Is the CCSD density matrix that of any state? Cyanodiazomethane (C₂HN₃) with C1–C2 at 2.8 Å, (8e, 8o)

The model geometry is planar Cs, with these bond lengths in Å: N1–N2 1.12; C1–N2 1.26; C1–C2 1.41; C2–N3 1.15; C1–H 1.08. Angles: N1–N2–C1 180°, C1–C2–N3 180°, C2–C1–N2 122°, H–C1–N2 120°. From there C1–C2 is set to 2.8 Å, the pieces moving rigidly. H is the Coulomb Hamiltonian of 8 electrons in the 8 natural orbitals of a ¹A′ CASSCF/6-31G solution, with 13 inner orbitals (11 a′, 2 a″) kept full. This finite model is defined by its integrals in double precision, and its lower bounds say nothing about the continuum.

Orbitals (Cs labels; main atomic weights):
1 (a′): σ(C2–N3); N3 2p 65%, C2 2s 29%
2 (a″): π(C2–N3); N3 2p 54%, C2 2p 46%
3 (a′): in-plane π(C2–N3); N3 2p 54%, C2 2p 46%
4 (a′): σ(C1–C2); C1 2p 31%, C2 2p 30%, C2 2s 23%
5 (a′): σ*(C1–C2); C1 2p 37%, C2 2s 21%, C2 2p 19%
6 (a′): in-plane π*(C2–N3); C2 2p 53%, N3 2p 46%
7 (a″): π*(C2–N3); C2 2p 53%, N3 2p 46%
8 (a′): σ*(C2–N3); C2 2p 27%, N3 2p 24%, C2 2s 19%, non-valence 12%

The determinant Φ with occupations |22220000⟩ lies at −239.1682 hartree. E is H's lowest singlet eigenvalue, in millihartree (mEh) from there, and −E will be called the correlation energy. Which positivity conditions do the CCSD moments break, and does that take the CCSD energy below E?

Energy bounds are rounded outwards (lower ones down, upper ones up), and the Hartree–Fock, MP2, CCSD and CCSD(T) energies towards E. The bounds' gaps, and the percentages that follow, come from the printed numbers.

⟨H⟩ is linear in the one- and two-electron density matrices (the moments), so its minimum under conditions that every state obeys is a lower bound, here certified in interval arithmetic. The minimizing moments are called the optimum. With annihilators a, occupations n = a†a and their total N, ⟨B†B⟩ ≥ 0 for any linear combination B of monomials aa (D), a†a† (Q) or a†a (G). For aaa (T1) or a†aa (T2), the three-electron terms cancel in ⟨B†B + BB†⟩ ≥ 0. The moments are spin-invariant, and obey the sum rules ⟨X(N − 8)⟩ = ⟨XS_z⟩ = 0 for X = 1 or a†a.

Full CI (924 ¹A′ functions) gives a state Ψ with the leading weights |22220000⟩ 0.717, |22202000⟩ 0.187, |21120110⟩ 0.015, |22020200⟩ 0.013, |20220020⟩ 0.013, |22111100⟩ 0.0083. Ψ proves E ≤ −241.358 and is numerically exact, so a lower bound's gap to that is its own slack. MP2, CCSD (iterated from the CISD amplitudes) and CCSD(T) are floating-point values for the same H, on the restricted Hartree–Fock solution that Φ relaxes to. Its HOMO–LUMO gap is 0.36 hartree. In mEh from Φ, it lies at −4.595, MP2 at −195.443, CCSD at −235.097 and CCSD(T) at −241.482.

The CCSD moments are symmetrized matrix elements between its left (Λ) and right states. They obey the sum rules and give its energy, but since the two states differ, squares need not be positive. Like the optima, they are uncertified. In this selection, n with no arrow counts both spins, and S is an orbital's spin.
rounded mean of | Ψ | CCSD | DQG+T1+T2 | DQG
n₁ | 1.975 | 1.979 | 1.974 | 1.966
n₂, n₃ | 1.922 | 1.925 | 1.919 | 1.879
n₄ | 1.575 | 1.593 | 1.574 | 1.579
n₅ | 0.432 | 0.412 | 0.434 | 0.494
n₆, n₇ | 0.079 | 0.076 | 0.082 | 0.091
n₈ | 0.016 | 0.015 | 0.017 | 0.021
a†₅↑a†₅↓a₄↓a₄↑ | −0.393 | −0.387 | −0.392 | −0.376
a†₆↑a†₆↓a₃↓a₃↑ | −0.133 | −0.133 | −0.135 | −0.144
a†₇↑a†₇↓a₂↓a₂↑ | −0.133 | −0.133 | −0.135 | −0.144
S₂·S₇ | −0.014 | −0.012 | −0.014 | −0.012
S₂·S₃ | −0.008 | −0.009 | −0.009 | −0.015

An eigenvalue is the least value of a condition's mean square over B with coefficients of norm 1. For the CCSD moments:
condition | eigenvalue | its operator B
D | −0.00086 | 0.60 a₆↓a₅↑ − 0.60 a₆↑a₅↓ + 0.30 a₈↓a₆↑ − 0.30 a₈↑a₆↓ − 0.21 a₆↓a₆↑ + …
Q | −0.0012 | 0.57 a†₄↑a†₄↓ − 0.45 a†₃↑a†₃↓ − 0.45 a†₂↑a†₂↓ − 0.28 a†₁↑a†₄↓ + 0.28 a†₁↓a†₄↑ + …
G | −0.0020 | 0.43 a†₃↑a₆↑ − 0.43 a†₃↓a₆↓ + 0.43 a†₂↑a₇↑ − 0.43 a†₂↓a₇↓ − 0.33 a†₄↑a₅↑ + …
T1 | −0.00047 | 0.63 a₅↑a₄↓a₄↑ + 0.55 a₈↑a₄↓a₄↑ + 0.26 a₈↑a₅↓a₅↑ − 0.21 a₈↑a₃↓a₃↑ − 0.21 a₈↑a₂↓a₂↑ + …
T2 | −0.0067 | 0.51 a†₄↓a₅↓a₅↑ − 0.46 n₅↑a₄↑ − 0.44 n₅↓a₄↑ + 0.37 n₄↓a₄↑ − 0.15 n₆↓a₄↑ + …

CCSD violates D, for example on orbitals 2 [π(C2–N3)], 3 [in-plane π(C2–N3)], 6 [in-plane π*(C2–N3)] and 7 [π*(C2–N3)]. Take B₁ = a₃↓a₂↑, B₂ = a₃↑a₂↓ and B₃ = a₇↓a₆↑.
rounded mean of | Ψ | CCSD
B₁†B₁ = n₂↑n₃↓ | 0.9323 | 0.9325
B₂†B₂ = n₂↓n₃↑ | 0.9323 | 0.9325
B₃†B₃ = n₆↑n₇↓ | 0.0101 | 0.0079
B₁†B₂ = a†₂↑a†₃↓a₃↑a₂↓ | −0.0056 | −0.0061
B₁†B₃ = a†₂↑a†₃↓a₇↓a₆↑ | −0.0359 | −0.0382
B₂†B₃ = a†₂↓a†₃↑a₇↓a₆↑ | 0.0817 | 0.0793
For B = B₁ − 2B₂ + 22B₃, the last column gives ⟨B†B⟩ = 0.9325 + 4×0.9325 + 484×0.0079 + 4×0.0061 − 44×0.0382 − 88×0.0793 = −0.1487, against 0.8031 in Ψ.

CCSD violates Q, for example on orbitals 3 [in-plane π(C2–N3)], 4 [σ(C1–C2)], 5 [σ*(C1–C2)] and 6 [in-plane π*(C2–N3)]. Take B₁ = a†₅↑a†₆↓, B₂ = a†₅↓a†₆↑ and B₃ = a†₃↑a†₄↓.
rounded mean of | Ψ | CCSD
B₁†B₁ = (1−n₅↑)(1−n₆↓) = 1 − n₅↑ − n₆↓ + n₅↑n₆↓ | 0.7577 | 0.7623
B₂†B₂ = (1−n₅↓)(1−n₆↑) = 1 − n₅↓ − n₆↑ + n₅↓n₆↑ | 0.7577 | 0.7623
B₃†B₃ = (1−n₃↑)(1−n₄↓) = 1 − n₃↑ − n₄↓ + n₃↑n₄↓ | 0.0114 | 0.0051
B₁†B₂ = a₆↓a₅↑a†₅↓a†₆↑ = a†₅↓a†₆↑a₆↓a₅↑ | −0.0049 | −0.0055
B₁†B₃ = a₆↓a₅↑a†₃↑a†₄↓ = a†₃↑a†₄↓a₆↓a₅↑ | −0.0501 | −0.0559
B₂†B₃ = a₆↑a₅↓a†₃↑a†₄↓ = a†₃↑a†₄↓a₆↑a₅↓ | 0.0325 | 0.0336
For B = 2B₁ − B₂ + 23B₃, the last column gives ⟨B†B⟩ = 4×0.7623 + 0.7623 + 529×0.0051 + 4×0.0055 − 92×0.0559 − 46×0.0336 = −0.1570, against 3.7345 in Ψ.

CCSD violates G, for example on orbitals 3 [in-plane π(C2–N3)], 4 [σ(C1–C2)], 5 [σ*(C1–C2)] and 6 [in-plane π*(C2–N3)]. Take B₁ = a†₅↑a₃↑, B₂ = a†₅↓a₃↓ and B₃ = a†₄↑a₆↑.
rounded mean of | Ψ | CCSD
B₁†B₁ = n₃↑(1−n₅↑) = n₃↑ − n₃↑n₅↑ | 0.75659 | 0.76126
B₂†B₂ = n₃↓(1−n₅↓) = n₃↓ − n₃↓n₅↓ | 0.75659 | 0.76126
B₃†B₃ = (1−n₄↑)n₆↑ = n₆↑ − n₄↑n₆↑ | 0.01119 | 0.00440
B₁†B₂ = a†₃↑a₅↑a†₅↓a₃↓ = −a†₃↑a†₅↓a₅↑a₃↓ | 0.00156 | 0.00255
B₁†B₃ = a†₃↑a₅↑a†₄↑a₆↑ = a†₃↑a†₄↑a₆↑a₅↑ | −0.01761 | −0.02231
B₂†B₃ = a†₃↓a₅↓a†₄↑a₆↑ = a†₃↓a†₄↑a₆↑a₅↓ | −0.05012 | −0.05590
For B = B₁ + 2B₂ + 25B₃, the last column gives ⟨B†B⟩ = 0.76126 + 4×0.76126 + 625×0.00440 + 4×0.00255 − 50×0.02231 − 100×0.05590 = −0.13900, against 4.89044 in Ψ.

CCSD violates T1, for example on orbitals 4 [σ(C1–C2)], 5 [σ*(C1–C2)] and 8 [σ*(C2–N3)]. Take B₁ = a₈↑a₅↓a₅↑, B₂ = a₈↑a₄↓a₄↑ and B₃ = a₅↑a₄↓a₄↑ (braces are anticommutators).
rounded mean of | Ψ | CCSD
{B₁†, B₁} = n₅↑n₅↓n₈↑ + (1−n₅↑)(1−n₅↓)(1−n₈↑) = 1 − n₅↑ − n₅↓ − n₈↑ + n₅↑n₅↓ + n₅↑n₈↑ + n₅↓n₈↑ | 0.76670 | 0.77285
{B₂†, B₂} = n₄↑n₄↓n₈↑ + (1−n₄↑)(1−n₄↓)(1−n₈↑) | 0.20544 | 0.19805
{B₃†, B₃} = n₄↑n₄↓n₅↑ + (1−n₄↑)(1−n₄↓)(1−n₅↑) | 0.00420 | 0.00325
{B₁†, B₂} = [n₈↑ + (1−n₈↑)]a†₅↑a†₅↓a₄↓a₄↑ = a†₅↑a†₅↓a₄↓a₄↑ | −0.39314 | −0.38686
{B₁†, B₃} = [n₅↑ + (1−n₅↑)]a†₅↓a†₈↑a₄↓a₄↑ = a†₅↓a†₈↑a₄↓a₄↑ | 0.00984 | 0.01190
{B₂†, B₃} = [n₄↑n₄↓ − (1−n₄↑)(1−n₄↓)]a†₈↑a₅↑ = −(1 − n₄↑ − n₄↓)a†₈↑a₅↑ | −0.00811 | −0.00972
For B = 9B₁ + 19B₂ + 23B₃, the last column gives ⟨B†B + BB†⟩ = 81×0.77285 + 361×0.19805 + 529×0.00325 − 342×0.38686 + 414×0.01190 − 874×0.00972 = −0.05865, against 1.02008 in Ψ.

The lower bounds L are:
conditions | L | gap over −E | seconds
DQ | −1312.381 | 444% | 0.2
DQG | −266.496 | 10% | 0.3
DQG+T1 | −251.256 | 4.1% | 0.6
DQG+T1+T2 | −243.080 | 0.71% | 4.4
Each comes with an identity ⟨H⟩ − L = a sum of squares, which holds for any moments that obey the sum rules. Split by condition, the certificates found give, in mEh:
certificate | moments | D | Q | G | T1 | T2 | rounding | ⟨H⟩ − L
DQ | Ψ | 515.258 | 555.764 | – | – | – | 0.001 | 1071.023
DQ | CCSD | 516.140 | 561.144 | – | – | – | 0.000 | 1077.284
DQG | Ψ | 4.802 | 2.383 | 17.952 | – | – | 0.001 | 25.138
DQG | CCSD | 5.106 | 2.043 | 24.250 | – | – | 0.000 | 31.399
DQG+T1 | Ψ | 0.830 | 0.374 | 4.581 | 4.113 | – | 0.000 | 9.898
DQG+T1 | CCSD | 0.558 | 0.350 | 10.132 | 5.119 | – | 0.000 | 16.159
DQG+T1+T2 | Ψ | 0.014 | 0.045 | 0.662 | 0.021 | 0.978 | 0.002 | 1.722
DQG+T1+T2 | CCSD | 0.081 | 0.048 | 3.663 | 0.056 | 4.134 | 0.001 | 7.983

CCSD is at least 6.261 mEh above E (about 2.6% of −E), although no state has its moments. CCSD(T) lies within the last pair of printed bounds, which do not say on which side of E it is. MP2 is at least 45.915 mEh above E (about 19% of −E).